Cutting a 12-site piece of the triangular lattice into fragments: lower bounds in the attractive Hubbard model

The sites, with one orbital each, lie on a triangular grid:

 1   2           3
   4   5   6       7
         8   9  10
          11  12

The 18 nearest-neighbour bonds are 1–2, 4–5–6, 8–9–10, 11–12, 1–4, 2–4, 2–5, 3–7, 5–8, 6–8, 6–9, 7–10, 8–11, 9–11, 9–12 and 10–12. The Hamiltonian is H = −t Σ hᵢⱼ + U Σ nᵢ↑nᵢ↓, where hᵢⱼ = Σσ (c†ᵢσ cⱼσ + h.c.) hops along a bond. Here t = −1 and U = −6, so energies are in units of |t|.

We bound E₀, the lowest energy of this finite lattice model with 11 electrons, using interacting pieces of at most six sites.

Bounds are rounded outwards (lower ones down, upper ones up, after a tiny safety margin that can shift even round values). Gaps and percentages come from the printed numbers.

From above, the best determinant found gives −36.131 and a Lanczos vector of spin 1/2 over 731,808 determinants gives E₀ ≤ −37.893, with a hopping energy of −11.9. For a lower bound, put xᵢ = nᵢ − 1 and qᵢ = xᵢ²/2. Since Σxᵢ = −1, the on-site terms equal −6Σqᵢ + 3, and any multiple μ(Σxᵢ + 1) can be subtracted. If H is cut into pieces, E₀ is at least the sum of their lowest eigenvalues, each taken over all electron numbers N and spins S (Anderson's bound).

Start with the bonds. Each term is shared equally among those of the 18 pieces that contain it. Here μ = −0.6, which leaves a constant of 3.6. Like pieces share a row.

piece | how many | N, S | energy ≥
h₁₂ − 3q₁ − 2q₂ + 0.3x₁ + 0.2x₂ | 3 | 2, 0 | −3.616
h₂₄ − 2(q₂ + q₄) + 0.2(x₂ + x₄) | 3 | 2, 0 | −3.237
h₂₅ − 2q₂ − 1.5q₅ + 0.2x₂ + 0.15x₅ | 5 | 2, 0 | −3.060
h₃₇ − 6q₃ − 3q₇ + 0.6x₃ + 0.3x₇ | 1 | 0, 0 | −5.401
h₅₈ − 1.5(q₅ + q₈) + 0.15(x₅ + x₈) | 1 | 2, 0 | −2.887
h₆₉ − 2q₆ − 1.2q₉ + 0.2x₆ + 0.12x₉ | 4 | 2, 0 | −2.958
h₈₉ − 1.5q₈ − 1.2q₉ + 0.15x₈ + 0.12x₉ | 1 | 2, 0 | −2.787

So E₀ ≥ 3.6 − 3×3.616 − 3×3.237 − 5×3.060 − 5.401 − 2.887 − 4×2.958 − 2.787 = −55.166. The pieces' ground states disagree: ⟨q₇⟩ is 0.384 in {7, 10} but 0.500 in {3, 7} (the symmetry-averaged trial state has 0.404). Moving a little of a term to the piece where it contributes the higher energy raises the sum.

The next table tunes the shares, then adds a free-electron piece that spans the whole graph (its minimum is −Σ|one-electron levels|), and then lets overlapping pieces trade terms Sᵢ·Sⱼ, xᵢxⱼ and longer hops that cancel in the sum. Each entry has its own tuned μ. A piece that lies inside a larger one is dropped. A linking piece is a bond that those rings miss, with its neighbours if that makes at most six.

pieces | how many | sites in each | equal | tuned | free piece | trades | gap/hopping energy | seconds
bonds | 18 | 2 | −55.13 | −54.65 | −46.29 | −46.29 | 71% | 3.2
stars (a site and its neighbours) | 6 | 3–6 | −41.82 | −40.28 | −40.28 | −40.16 | 19% | 7.9
connected triples | 28 | 3 | −47.32 | −43.57 | −43.22 | −43.02 | 43% | 8.6
connected sets of four | 43 | 4 | −46.29 | −41.12 | −41.12 | −40.89 | 25% | 56
fused triangles (joined in pairs where they share a bond) with linking pieces | 6 | 4–5 | −42.00 | −41.08 | −41.08 | −41.00 | 26% | 2.4

For the stars, the three steps remove 39%, 0% and 3% of the equal shares' gap. The connected sets of four end above the fused triangles with linking pieces, although the latter have up to five sites.

Here is a whole certificate on the stars, with the shares from the column “tuned” rounded. Here μ = −0.35, which leaves a constant of 3.35. A piece's slack is its mean in the trial state less its bound.

piece | copies | N, S | energy ≥ | slack
h₁₂ + h₁₄ + 0.9h₂₄ + 0.45(h₂₅ + h₄₅) − 6q₁ − 5.15(q₂ + q₄) + 0.5q₅ + 0.35x₁ + 0.3(x₂ + x₄) + 0.1x₅ | 1 | 4, 0 | −9.503 | 0.159
0.1h₂₄ + 0.55(h₂₅ + h₄₅) + 0.4(h₅₆ + h₅₈) + 0.05h₆₈ − 0.85(q₂ + q₄) − 5.6q₅ − 0.4q₆ + 0.05(x₂ + x₄ + x₆) + 0.15x₅ | 1 | 6, 0 | −4.719 | 0.305
h₃₇ + 0.35h₇,₁₀ − 6q₃ − 4.35q₇ + 0.3q₁₀ + 0.35x₃ + 0.3x₇ + 0.05x₁₀ | 1 | 3, 1/2 | −5.913 | 0.240
0.6(h₅₆ + h₅₈ + h₆₉) + 0.85h₆₈ + 0.45h₈₉ + 0.35h₈,₁₁ + 0.05h₉,₁₁ − 0.9q₅ − 5.7q₆ − 4.9q₈ − 0.55q₉ + 0.1q₁₁ + 0.1x₅ + 0.25(x₆ + x₈) | 1 | 4, 0 | −7.393 | 0.538
0.1h₆₈ + 0.4h₆₉ + 0.55(h₈₉ + h₁₀,₁₂) + 0.65h₈,₁₁ + 0.6h₉,₁₀ + 0.95h₉,₁₁ + h₉,₁₂ + h₁₁,₁₂ + 0.1q₆ − 1.1q₈ − 5.5q₉ − 1.15q₁₀ − 6.1q₁₁ − 5.7q₁₂ + 0.05x₆ + 0.1x₈ + 0.35(x₉ + x₁₁) + 0.15x₁₀ + 0.3x₁₂ | 1 | 6, 0 | −11.908 | 0.838
0.65h₇,₁₀ + 0.4h₉,₁₀ + 0.45h₁₀,₁₂ − 1.65q₇ + 0.05q₉ − 5.15q₁₀ − 0.3q₁₂ + 0.05(x₇ + x₁₂) + 0.15x₁₀ | 1 | 2, 0 | −4.294 | 0.407

So E₀ ≥ 3.35 − 9.503 − 4.719 − 5.913 − 7.393 − 11.908 − 4.294 = −40.380. The slacks add up to 2.487, which is this certificate's gap, and 34% of that lies in the piece on {6, 8, 9, 10, 11, 12}. The best entry in the table of all the cuts gives −40.16 ≤ E₀ ≤ −37.893.